Nucleation of superconductivity at a surface in a reversing magnetic field

The linearized Ginzburg–Landau operator H = −∂²/∂x² + (−i∂/∂y − A(x))² + V(x) acts in the continuum half-plane, with ∂ψ/∂x = 0 at x = 0. The field B = A′ is −2 for 0 < x < 1 and 1 for x > 1, and A(0) = 0. V is −0.5 for 0 < x < 1, and otherwise 0. Enclose E, the bottom of the spectrum.

Bounds are rounded outwards (lower ones down, upper ones up), and the least values of G and the parabolas' minima are rounded down. Gaps come from the printed numbers.

Here A = −2x and x − 3 in turn. For ψ = e^(iky)f(x), the potential for f is (A − k)² + V, with lowest level E(k).

From above, take f = 63 − 4x − 4x² on 0 < x < 3.5, and 0 elsewhere.
x | ∫f² | ∫f′² | ∫Af² | ∫A²f²
0 to 1 | 53483/15 | 208/3 | −51107/15 | 464948/105
1 to 3.5 | 18875/6 | 3880/3 | −32625/8 | 342375/56
The best k is ⟨A⟩ ≈ −1.1153, with energy 0.2030 + 1.5708 − 1.2439 − 0.2656 (the last from V), so E ≤ 0.265.

At k = −1.1, for any continuous F, expanding ∫(f′ + Ff)² ≥ 0 bounds E(k) by the least of G = F′ − F² + (A + 1.1)² + V.
x | F | G | least
0 to 0.25 | 0.2x | 0.91 − 4.4x + 3.96x² | 0.057
0.25 to 0.5 | −0.09 + 0.56x | 1.2619 − 4.2992x + 3.6864x² | 0.033
0.5 to 0.75 | −0.11 + 0.6x | 1.2979 − 4.268x + 3.64x² | 0.046
0.75 to 1 | −0.02 + 0.48x | 1.1896 − 4.3808x + 3.7696x² | 0.024
1 to 1.25 | 0.7 − 0.24x | 2.88 − 3.464x + 0.9424x² | 0.022
1.25 to 1.5 | 0.35 + 0.04x | 3.5275 − 3.828x + 0.9984x² | 0.031
1.5 to 1.75 | 0.05 + 0.24x | 3.8475 − 3.824x + 0.9424x² | 0.041
1.75 to 2 | −0.09 + 0.32x | 3.9219 − 3.7424x + 0.8976x² | 0.027
2 to 2.25 | −0.09 + 0.32x | 3.9219 − 3.7424x + 0.8976x² | 0.021
2.25 to 2.5 | −0.09 + 0.32x | 3.9219 − 3.7424x + 0.8976x² | 0.045
above 2.5 | −1.54 + 0.9x | 2.1384 − 1.028x + 0.19x² | 0.747
The boundary term has the right sign, as F(0) = 0 ≥ 0, so E(−1.1) ≥ 0.021, against an uncertified estimate of 0.222.

Outside −4.5 ≤ k ≤ 2.5, |A − k| ≥ 2.5 for 0 ≤ x ≤ 1. Any zero of A − k then has 2.5 magnetic lengths of uniform field on each side. Cut out with Neumann ends, that oscillator starts above 0.98|B|, and the potential is higher everywhere else, so E(k) ≥ 0.98. In between, E(k) − k² is a minimum of functions linear in k, so it's concave and lies above its chords. Fine step potentials bound E(k) at each node:
k | E(k) ≥ | parabola below E back to the last node (rounded) | its minimum
−4.5 | 9.971 | – | –
−1.7 | 0.500 | k² + 2.8175k + 2.3998 | 0.500 at −1.7
−1.2 | 0.228 | k² + 2.3560k + 1.6152 | 0.228 at −1.2
−1 | 0.229 | k² + 2.2050k + 1.4340 | 0.218 at −1.10
−0.8 | 0.290 | k² + 2.1050k + 1.3340 | 0.229 at −1
0 | 0.924 | k² + 1.5925k + 0.9240 | 0.289 at −0.80
1.2 | 0.999 | k² − 1.1375k + 0.9240 | 0.600 at 0.57
2.5 | 0.999 | k² − 3.7000k + 3.9990 | 0.576 at 1.85
The weakest stretch, −1.2 to −1, gives E ≥ 0.218.

Finite elements at k = −1.103 give E ≤ 0.22191. Adding nodes where the bound is weakest, with each E(k) bounded to five places:
nodes | weakest k | lower | gap/max abs(B) | seconds
2 | −0.36 | −7.2 | 3.7 | 0.4
4 | 1.23 | −0.61 | 0.42 | 0.7
7 | −0.85 | 0.206 | 0.0080 | 1
11 | −1.10 | 0.22178 | 6.5e-5 | 2
With 11 nodes, the parabolas stay above the unrounded upper bound outside [−1.12, −1.08], so any minimizing k lies there.

At k = −1.103, ⟨x⟩ ≈ 0.97, ⟨(A − k)²⟩ ≈ 0.335 and E″ ≈ 1.5, and the regions hold 0.5877 and 0.4123 of the state (uncertified). The band dips at least 0.778 below the bulk Landau level 1.